A two-dimensional donor in a magnetic field B = 20

With a fixed charge and no spin, H = ½(p + A)² − 1/r, with A = (−10y, 10x), in effective atomic units. Enclose E, the lowest level with L_z = m = 0, in the 2D continuum.

Bounds, including intermediate ones, are rounded outwards (lower ones down, upper ones up), and each ε up to which W ≥ 0 is proved is rounded down. Gaps and percentages come from the printed numbers.

In this sector H = H₀ − 1/r with H₀ = ½p² + 50r². Its transverse frequency is 10. Its spectrum in the sector starts at E₀ = 10.

Dropping the diamagnetic term leaves the Coulomb level n = 1/2, so E ≥ −2. By the diamagnetic inequality, 0.22(p + A)² − 1/r ≥ −2/0.44. The rest of H is at least 5.599, so E ≥ 1.053. Giving 0.26p² to the attraction puts its level n = 1/2 at −2/0.52. Then H₀ − 0.26p² starts at 10·√0.48 ≥ 6.928. Together, E ≥ 3.081. From above, the trial function e^(−λr) with n = 1/2 has ⟨H⟩ = 0.5λ² − 2λ + 75/λ², and λ = 4.1 gives E ≤ 4.667.

To prove E ≥ ε, show that H − ε has no negative eigenvalue. For a share t of the kinetic energy, write H − ε = [t(p² + λ²)/2 − 1/r] + W. The bracket is diagonal in the Sturmians, which are Coulomb functions with the common exponent λ and ⟨1/r⟩ = 1. Its entries are tλn − 1, with n = radial nodes + |m| + ½, so only the first few are negative. If W ≥ 0, then W ≥ WP(PWP)⁻¹PW for any projector P (Aronszajn), and with P on a few Sturmians that leaves a finite matrix. For one function φ, with w = ⟨s, Wφ⟩ on each Sturmian s, the determinant changes sign, so that one negative eigenvalue is lifted, if ⟨φ, Wφ⟩ + Σw²/(tλn − 1) < 0. Sturmians left out of a table have w = 0.

Take t = 0.357, λ = 5 and ε = 3.55. Then H₀ − 0.1785p² starts at 10·√0.643 ≥ 8.0187. That is at least ε + tλ²/2 = 8.0125, so W ≥ 0. For the single Sturmian φ with n = 1/2,
  Wφ = [1.6075/r − 16.05 + 50r²]φ.
The table has each operator's element between s and φ at λ = 1. By scaling, w is their sum with the weights −16.05/5 = −3.21 and 50/5³ = 0.4, plus 1.6075 for s = φ.
s (n) | overlap | r² | w | tλn − 1 | w²/(tλn − 1)
1/2 | 1/2 | 3/4 | 0.3025 | −0.1075 | −0.8512
3/2 | −1/2 | −9/4 | 0.7050 | 1.6775 | 0.2963
5/2 | 0 | 9/4 | 0.9000 | 3.4625 | 0.2339
7/2 | 0 | −3/4 | −0.3000 | 5.2475 | 0.01715
The last column and ⟨φ, Wφ⟩ = 0.3025 add up to −0.0014 < 0. That lifts the bracket's only negative entry, so E ≥ 3.55.

Now P takes all Sturmians with n ≤ N. The upper bound is Rayleigh–Ritz's in the same shells, with its own λ, and both are checked in interval arithmetic.
N | functions | λ | t | lower | upper | gap/binding | seconds, given λ
1/2 | 1 | 5.5 | 0.3122 | 3.57 | 4.7 | 0.18 | 0.03
3/2 | 2 | 8 | 0.1724 | 3.578 | 3.76 | 0.028 | 0.03
5/2 | 3 | 10 | 0.1163 | 3.5855 | 3.627 | 0.0065 | 0.03
9/2 | 5 | 10 | 0.1162 | 3.5910 | 3.5943 | 5.2e-4 | 0.04
13/2 | 7 | 10 | 0.1161 | 3.59223 | 3.592923 | 1.1e-4 | 0.02
19/2 | 10 | 15 | 0.05449 | 3.592862 | 3.5928822 | 3.2e-6 | 0.02
27/2 | 14 | 15 | 0.054 | 3.5928809451 | 3.5928809539 | 1.4e-9 | 0.01
The binding energy obeys 6.4071190461 ≤ E₀ − E ≤ 6.4071190549, and relative gaps use its lower end. The earlier lower bounds fall short of the best upper one by 87% (free atom), 40% (diamagnetic inequality), 8.0% (shared kinetic energy) and 0.67% (one-function projection). For a host like GaN (mass 0.22, permittivity 9.5) the energy unit is 66.3 meV, so this level lies about 425 meV below E₀ at 2520 T.

At N = 13/2 and λ = 10, a small t leaves more Sturmians with tλn < 1, and a large t makes W ≥ 0 fail sooner:
t | 1/(tλ) | W ≥ 0 is proved up to ε = | lower
0.01 | 10.0 | 9.449 | none found
0.03 | 3.33 | 8.348 | 3.5830
0.06 | 1.67 | 6.695 | 3.5895
0.1161 | 0.861 | 3.596 | 3.59223
0.23 | 0.435 | −2.726 | −2.73

The best Ritz function's moments (uncertified), with the first trial's in brackets, are ⟨1/r⟩ ≈ 7.33 (8.20) and ⟨r²⟩ ≈ 0.0726 (0.0892).

Varying B:
B | E₀ | binding at least | at most
7 | 3.5 | 4.2014 | 4.2018
14 | 7 | 5.5148 | 5.5149
20 | 10 | 6.4071 | 6.4072
28 | 14 | 7.4159 | 7.4161

The sector's lowest level of H + gr² is concave in g, and its slope is the mean ⟨r²⟩. So the chords between lower bounds at ±g and E ≤ 3.5928809539 enclose that mean.
g | lower at g | lower at −g | mean ≥ | ≤
20 | 4.9426377942 | 1.9946542173 | 0.067 | 0.080
2 | 3.7368418434 | 3.4465404535 | 0.0719 | 0.0732
0.1 | 3.6001344439 | 3.5856214997 | 0.072534 | 0.072595
The magnetic moment is −dE/dB = −5⟨r²⟩, so it lies between −0.36298 and −0.36267.